Low levels of a Coulomb, logarithmic and linear potential for bottom–charm mesons, bounded by tangent power laws

In the continuum in three dimensions, H = −0.4∇² + V(r), in GeV and GeV⁻¹, for a reduced mass of 1.25, with V(r) = −0.25/r + 0.2 ln r + 0.1r. A level (n,ℓ) has n radial nodes and angular momentum ℓ. Bound (0,0), (0,1), (1,0), (0,2), (2,0), (1,2), (2,1), (1,3) and (3,0), with errors relative to each level's kinetic energy.

Bounds are rounded outwards (lower ones down, upper ones up). Errors and gaps come from the printed numbers.

Here V′ = 0.05(5/r² + 4/r + 2) is positive, and V″ = −0.1(5 + 2r)/r³. If V is a convex function of h(r), each tangent c + a h lies below V and bounds every level from below, by min–max. Concavity gives upper bounds. Any contact radius t is valid. The tables round the best t, and give the tangent's a and c, the level in the potential a h, and the bound that results. Errors are measured from the middle of the node count's intervals, in the last table.

For h = −1/r, rV″ + 2V′ = 0.2/r + 0.2 is positive, so V is convex in h. Then a = 0.05(5 + 4t + 2t²) and c = 0.2(1 + t + ln(t)). The Coulomb levels give E ≥ c − 0.625a²/N², with N = n + ℓ + 1. This is best where t³V′ = 0.05t(5 + 4t + 2t²) equals 0.8N².
level | N | t | a | c | level of a h | lower | error
(0,0) | 1 | 1.23 | 0.6473 | 0.4874 | −0.2619 | 0.225 | 32%
(0,1) | 2 | 2.4 | 1.306 | 0.8551 | −0.2665 | 0.588 | 23%
(1,0) | 2 | 2.4 | 1.306 | 0.8551 | −0.2665 | 0.588 | 59%
(0,2) | 3 | 3.4 | 2.086 | 1.1248 | −0.3022 | 0.822 | 18%
(2,0) | 3 | 3.4 | 2.086 | 1.1248 | −0.3022 | 0.822 | 70%
(1,2) | 4 | 4.3 | 2.959 | 1.3517 | −0.3420 | 1.009 | 39%
(2,1) | 4 | 4.3 | 2.959 | 1.3517 | −0.3420 | 1.009 | 60%
(1,3) | 5 | 5.1 | 3.871 | 1.5458 | −0.3746 | 1.171 | 33%
(3,0) | 4 | 4.3 | 2.959 | 1.3517 | −0.3420 | 1.009 | 76%

For h = r², rV″ − V′ = −0.75/r² − 0.4/r − 0.1 is negative, so V is concave in h. Then a = 0.025(5 + 4t + 2t²)/t³ and c = 0.025(−15/t − 4 + 2t + 8 ln(t)). The oscillator gives E ≤ c + M√(0.4a), with M = 4n + 2ℓ + 3. This is best where t³V′ = 0.05t(5 + 4t + 2t²) equals 0.2M².
level | M | t | a | c | level of a h | upper | error
(0,0) | 3 | 1.86 | 0.07521 | −0.0845 | 0.5203 | 0.436 | 42%
(0,1) | 5 | 2.9 | 0.03426 | 0.1286 | 0.5853 | 0.714 | 20%
(1,0) | 7 | 3.9 | 0.02150 | 0.2710 | 0.6492 | 0.921 | 41%
(0,2) | 7 | 3.9 | 0.02150 | 0.2710 | 0.6492 | 0.921 | 13%
(2,0) | 11 | 5.5 | 0.013148 | 0.4478 | 0.7977 | 1.246 | 37%
(1,2) | 11 | 5.5 | 0.013148 | 0.4478 | 0.7977 | 1.246 | 22%
(2,1) | 13 | 6.3 | 0.010956 | 0.5236 | 0.8606 | 1.385 | 29%
(1,3) | 13 | 6.3 | 0.010956 | 0.5236 | 0.8606 | 1.385 | 18%
(3,0) | 15 | 7 | 0.009548 | 0.5856 | 0.9270 | 1.513 | 35%

For h = r, V″ = −0.1(5 + 2r)/r³ is negative, so V is concave in h. Then a = 0.05(5/t² + 4/t + 2) and c = 0.1(−5/t − 2 + 2 ln(t)). By scaling, E ≤ c + 0.4ε(2.5a)^(2/3), where ε is a node-count bound for −∇² + r.
level | ε | t | a | c | level of a h | upper | error
(0,0) | 2.3382 | 1.71 | 0.3025 | −0.3851 | 0.7763 | 0.392 | 26%
(0,1) | 3.3613 | 2.8 | 0.2033 | −0.1726 | 0.8563 | 0.684 | 9.5%
(1,0) | 4.088 | 3.6 | 0.17485 | −0.0827 | 0.9418 | 0.860 | 23%
(0,2) | 4.2482 | 3.8 | 0.169945 | −0.0646 | 0.9604 | 0.896 | 5.0%
(2,0) | 5.5206 | 5.1 | 0.148827 | 0.0278 | 1.1423 | 1.171 | 18%
(1,2) | 5.6298 | 5.2 | 0.14771 | 0.0336 | 1.1591 | 1.193 | 8.0%
(2,1) | 6.2077 | 5.9 | 0.14108 | 0.0702 | 1.2395 | 1.310 | 12%
(1,3) | 6.3322 | 6 | 0.14028 | 0.0750 | 1.2596 | 1.335 | 5.7%
(3,0) | 6.7868 | 6.5 | 0.13669 | 0.0974 | 1.3269 | 1.425 | 15%

A validated node count gives the true levels. They are shown with the gap between the best bounds above, the uncertified kinetic energy and mean radius, and the local power 1 + rV″/V′ there:
level | E between | envelope gap | ⟨T⟩ | ⟨r⟩ | power
(0,0) | 0.3168 and 0.3169 | 58% | 0.286 | 1.65 | 0.03
(0,1) | 0.6561 and 0.6562 | 33% | 0.292 | 2.79 | 0.33
(1,0) | 0.7840 and 0.7841 | 82% | 0.332 | 3.49 | 0.45
(0,2) | 0.8796 and 0.8797 | 23% | 0.324 | 3.75 | 0.48
(2,0) | 1.0985 and 1.0986 | 89% | 0.394 | 5.02 | 0.60
(1,2) | 1.1616 and 1.1617 | 47% | 0.391 | 5.21 | 0.62
(2,1) | 1.2608 and 1.2609 | 71% | 0.422 | 5.80 | 0.65
(1,3) | 1.3108 and 1.3109 | 39% | 0.423 | 5.97 | 0.66
(3,0) | 1.3553 and 1.3554 | 91% | 0.455 | 6.37 | 0.68

Of the eight steps between these levels in order of energy, the envelopes prove (0,0) < (0,1). Convexity in −1/r itself (Baumgartner–Grosse–Martin) puts (1,0) above (0,1), (2,1) above (1,2) and (3,0) above (2,1), in fact by 0.13, 0.099 and 0.095. Concavity in r² puts (1,0) below (0,2), (2,0) below (1,2) and (2,1) below (1,3), in fact by 0.096, 0.063 and 0.050.